A lower bound from overlapping impurity models for an 11-site piece of the triangular lattice in the attractive Hubbard model

The sites, with one orbital each, lie on a triangular grid:

 1   2   3   4
   5       6   7
 8   9  10  11

The 17 nearest-neighbour bonds are 1–2–3–4, 6–7, 8–9–10–11, 1–5, 2–5, 3–6, 4–6, 4–7, 5–8, 5–9, 6–10, 6–11 and 7–11. The Hamiltonian is H = −t Σ hᵢⱼ + U Σ nᵢ↑nᵢ↓, where hᵢⱼ = Σσ (c†ᵢσ cⱼσ + h.c.) hops along a bond. Here t = 1 and U = −2, so energies are in units of t.

We bound E₀, the lowest energy of this finite lattice model with 12 electrons, by writing H as small impurity models plus free electrons.

Bounds are rounded outwards (lower ones down, upper ones up, after a tiny safety margin that can shift even round values). Gaps and their percentages come from the printed numbers.

The one-electron levels are −3.336, −2.562, −1.618, −0.618, −0.285, 0.618, 1, 1.467, 1.562, 1.618 and 2.154, so 12 free electrons close a shell below a gap of 0.382. The best determinant found gives −22.457 and a Lanczos vector of spin 0 over 213,444 determinants gives E₀ ≤ −23.076. The difference, 0.619, serves as the correlation energy.

Let P be the spin-summed density matrix of free electrons at a temperature τ. For τ = 0.7, the best of seven tried for single sites, the chemical potential is 0.53 and the occupations, each rounded from its full value, are 1.99, 1.98, 1.91, 1.67, 1.52, 0.94, 0.68, 0.41, 0.37, 0.35 and 0.18. In P, site i is tied to just one other orbital, its bath fᵢ ∝ Σ Pᵢⱼcⱼ over j ≠ i. Since −2n↑n↓ = −(n − 1)² − (n − 1), we take from H, for each site, the two-orbital piece −(nᵢ − 1)² − vΣσ(c†ᵢσfᵢσ + h.c.) + a(nᵢ − 1) + b(Σσ f†ᵢσfᵢσ − 1), with fᵢ normalized. What remains has no interaction, and the lowest energies of all the parts add up to a lower bound, although the fᵢ overlap. A piece's lowest energy is taken over all electron numbers. Below, fᵢ is row i of 100P, rounded and without its smallest entries, for the first of the equivalent sites; v, a and b are tuned; and the slack is the piece's mean in the symmetry-averaged trial state less its bound.

sites | fᵢ ∝ | v | a | b | energy ≥ | slack
1, 8 | 42c₂ + 40c₅ − 11c₈ − 10c₉ − 9c₃ + 3c₇ + 3c₁₁ − 2c₄ | 0.46 | −0.32 | −0.24 | −1.5601 | 0.066
2, 9 | 44c₃ + 42c₁ + 36c₅ − 10c₈ − 8c₉ − 7c₄ − 5c₇ − 3c₆ − 3c₁₀ | 0.57 | −0.36 | −0.38 | −1.7453 | 0.079
3, 10 | 44c₂ + 39c₄ + 36c₆ − 15c₇ − 13c₁₁ − 9c₁ − 5c₅ − 3c₉ − 3c₁₀ | 0.58 | −0.43 | −0.34 | −1.7706 | 0.053
4, 11 | 39c₃ + 38c₇ + 33c₆ − 17c₁₁ − 13c₁₀ − 7c₂ + 3c₈ − 2c₁ | 0.5 | −0.33 | −0.3 | −1.6301 | 0.069
5 | 40c₁ + 40c₈ + 36c₂ + 36c₉ − 5c₃ − 5c₁₀ − 4c₆ + 4c₇ | 0.83 | −0.17 | −0.46 | −2.2764 | 0.053
6 | 36c₃ + 36c₁₀ + 33c₄ + 33c₁₁ + 29c₇ − 4c₅ − 3c₂ − 3c₉ | 0.55 | −0.1 | −0.28 | −1.7395 | 0.084
7 | 38c₄ + 38c₁₁ + 29c₆ − 15c₃ − 15c₁₀ − 5c₂ − 5c₉ + 4c₅ + 3c₁ + 3c₈ | 0.45 | −0.29 | −0.24 | −1.5331 | 0.073

The 11 pieces add up to at least −18.9612. H's one-body matrix less theirs has eigenvalues e = −1.1461, −0.1394, 0.4286, 0.7042, 0.7914, 0.7932, 0.7974, 0.8264, 1.1133, 1.1858 and 1.5852, and the remainder is Σ e(n − 1) over those orbitals, plus (U/2)(12 − 11) = −1. With 12 electrons Σ e(n − 1) is at least −4.077, so E₀ ≥ −1 − 4.077 − 18.9612 = −24.0382. The 11 pieces' slacks add up to 0.744, which is 77% of the 0.9622 between this and the upper bound. The pieces take so much hopping that the gap at the Fermi level shrinks from 0.382 to almost nothing in the remainder.

With P unrounded, τ sets how far the baths reach. A piece can also be a bond with its baths (orthogonalized to it and each other), any one-body terms and tuned shares of U. Each bound is found and verified in about 0.2 s for sites and 0.9 s for bonds, and gaps are shares of the correlation energy.

τ | neighbours' share of Σ Pᵢⱼ², i ≠ j | E₀ ≥ from 11 sites | gap | E₀ ≥ from 17 bonds | gap
0.1 | 75% | −24.492 | 229% | −23.544 | 76%
0.2 | 80% | −24.261 | 191% | −23.588 | 83%
0.3 | 83% | −24.101 | 166% | −23.608 | 86%
0.5 | 89% | −24.013 | 151% | −23.593 | 84%
0.7 | 93% | −23.991 | 148% | −23.580 | 81%
1 | 97% | −23.995 | 148% | −23.593 | 84%
2 | 99% | −24.091 | 164% | −23.692 | 100%

Without baths, the bounds and gaps are −27.601 (731%) for sites, −26.665 (580%) for bonds, −25.305 (360%) for triples and −24.132 (171%) for connected sets of four. At best, −23.544 ≤ E₀ ≤ −23.076. At other U, the best of those temperatures give:

U | best determinant | E₀ ≤ | τ | E₀ ≥ from sites | gap | τ | E₀ ≥ from bonds | gap
−0.5 | −17.2919 | −17.3324 | 0.1 | −17.4916 | 393% | 0.1 | −17.3851 | 130%
−1 | −18.994 | −19.155 | 0.3 | −19.604 | 279% | 0.1 | −19.308 | 95%
−4 | −30.355 | −31.976 | 1 | −33.535 | 96% | 1 | −32.762 | 48%
−8 | −51.305 | −52.742 | 2 | −54.505 | 123% | 2 | −53.444 | 49%